Sturmian bounds for H₁₆¹⁵⁺ as an octagonal prism

Nuclei 1–8 (charge 1) are at height z = 0.48, 1.04 from the z axis, at azimuths 0°, 45°, …, 315°; nuclei 9–16 (charge 1) are at height z = −0.48, 1.04 from the z axis, at azimuths 0°, 45°, …, 315°. They are held fixed. An electron in ℝ³, at distances r₁, …, r₁₆ from them, has H = −½Δ − 1/r₁ − … − 1/r₁₆ in atomic units. We enclose its ground energy E.

Certified bounds are rounded outwards (lower ones down, upper ones up). Gaps come from the printed bounds.

The point group D₈h makes all 16 sites equivalent. The table gives the distances Rᵢⱼ, the potential of the other charges Zⱼ, and ⟨H⟩ (rounded up) in each nucleus's own 1s orbital. Distances, overlaps and matrices are shown rounded, but used unrounded.
site | to 1–16 | Σ Zⱼ/Rᵢⱼ | 1s energy
1 | 0.796 (×2), 0.96, 1.25 (×2), 1.47 (×2), 1.76 (×2), 1.92 (×2), 2.08, 2.15 (×2), 2.29 | 10.5 | −9.11
Site 1 gives E ≤ −9.11, and merging all 16 units of charge gives E ≥ −128.

In the inner product of −½Δ + k²/2, k/rᵢ = Σₙ Pᵢₙ/n, where Pᵢₙ projects on the n² Sturmians of shell n about site i (hydrogen orbitals, all with exponent k). So H ≥ −k²/2 exactly when K = Σ ZᵢPᵢₙ/n is at most k (Birman–Schwinger). Past shell N, replacing 1/n by 1/(N+1) raises K and gives a lower bound on E, while replacing it by 0 gives an upper bound. As Σₙ Pᵢₙ = 1, either leaves a finite matrix.

For N = 1, K ≤ 8 + ½Σ ZᵢPᵢ₁, and that sum's nonzero eigenvalues are those of Mᵢⱼ = S(Rᵢⱼ)Zⱼ, with the overlap S(R) = (1+kR)e^(−kR). For a positive v, the top one lies between the least and greatest (Mv)ᵢ/vᵢ (Collatz–Wielandt). At k = 8.6, S(0.796) = 0.0083, S(0.96) = 0.0024 and the rest are under 0.0005. Each row sums to 1 + 2×0.0083 + 0.0024 + …, which unrounded is at most 1.020. So K ≤ 8 + 1.020/2 ≤ 8.6, and E ≥ −36.98.
For the upper bound, K ≥ Σ ZᵢPᵢ₁. At k = 2.7, S(0.796) = 0.367, S(0.96) = 0.269, S(1.25) = 0.151, S(1.47) = 0.094, S(1.76) = 0.050, S(1.92) = 0.035, S(2.08) = 0.024, S(2.15) = 0.021 and S(2.29) = 0.015. Each row sums to 1 + 2×0.367 + 0.269 + 2×0.151 + 2×0.094 + 2×0.050 + 2×0.035 + 0.024 + 2×0.021 + 0.015, which unrounded is at least 2.741. So K reaches 2.741 ≥ 2.7, and E ≤ −3.645.

More shells, with k tuned, give these bounds in interval arithmetic. Only functions invariant under D₈h are needed, as the ground state is positive.
N | functions | tail 16/(N+1) | lower | upper | gap/(−E) | time
1 | 1 | 8 | −36.3 | −3.6 | 264% | 10 ms
2 | 4 | 16/3 | −18.8 | −6.2 | 102% | 10 ms
3 | 10 | 4 | −14.0 | −8.6 | 44% | 10 ms
4 | 20 | 16/5 | −12.8 | −10.6 | 18% | 10 ms
6 | 56 | 16/7 | −12.44 | −12.25 | 1.5% | 20 ms
8 | 120 | 16/9 | −12.418 | −12.389 | 0.23% | 30 ms
12 | 364 | 16/13 | −12.4114 | −12.4047 | 0.054% | 0.2 s
16 | 816 | 16/17 | −12.4101 | −12.4071 | 0.024% | 1.2 s
20 | 1540 | 16/21 | −12.4096 | −12.4080 | 0.013% | 6.0 s
From N = 12 to 20 the gap falls like N^−2.8. The upper bound passes site 1's −9.11 by N = 4. An uncertified Ritz calculation in 516 Gaussians gives −12.4074, a weaker upper bound.

A cut only misprices the weight beyond it. Here, uncertified, are the N = 20 trial state's weights ⟨Pᵢₙ⟩ in percent, the Gaussians' ⟨1/rᵢ⟩ = −∂E/∂Zᵢ, and the same derivative of the N = 2 lower bound.
site | n=1 | 2 | 3 | 4 | 5 | 6 | n>6 | ⟨1/rᵢ⟩ | at N=2
1 | 4.0 | 13.3 | 24.1 | 26.3 | 19.1 | 9.6 | 3.6 | 0.862 | 2.12
So ⟨−½Δ⟩ ≈ −12.41 + 16×0.862 ≈ 1.4.

Multiplying every length by t, at N = 16, with the nuclear repulsion U ≥ 84.36/t:
t | E | gap/(−E) | E + U at least
0.25 | [−38.4620, −38.4597] | 0.0060% | 298
0.5 | [−22.4805, −22.4781] | 0.011% | 146
0.75 | [−15.9677, −15.9651] | 0.016% | 96.5
1 | [−12.4101, −12.4071] | 0.024% | 71.9
1.25 | [−10.1622, −10.1589] | 0.032% | 57.3
1.5 | [−8.6110, −8.6073] | 0.043% | 47.6
2 | [−6.6076, −6.6027] | 0.074% | 35.5
E rises with t (Lieb–Simon), so each row's lower bound holds out to the next, starting from −128 at t = 0. That keeps E + U above hydrogen's −0.5 for all t ≤ 2.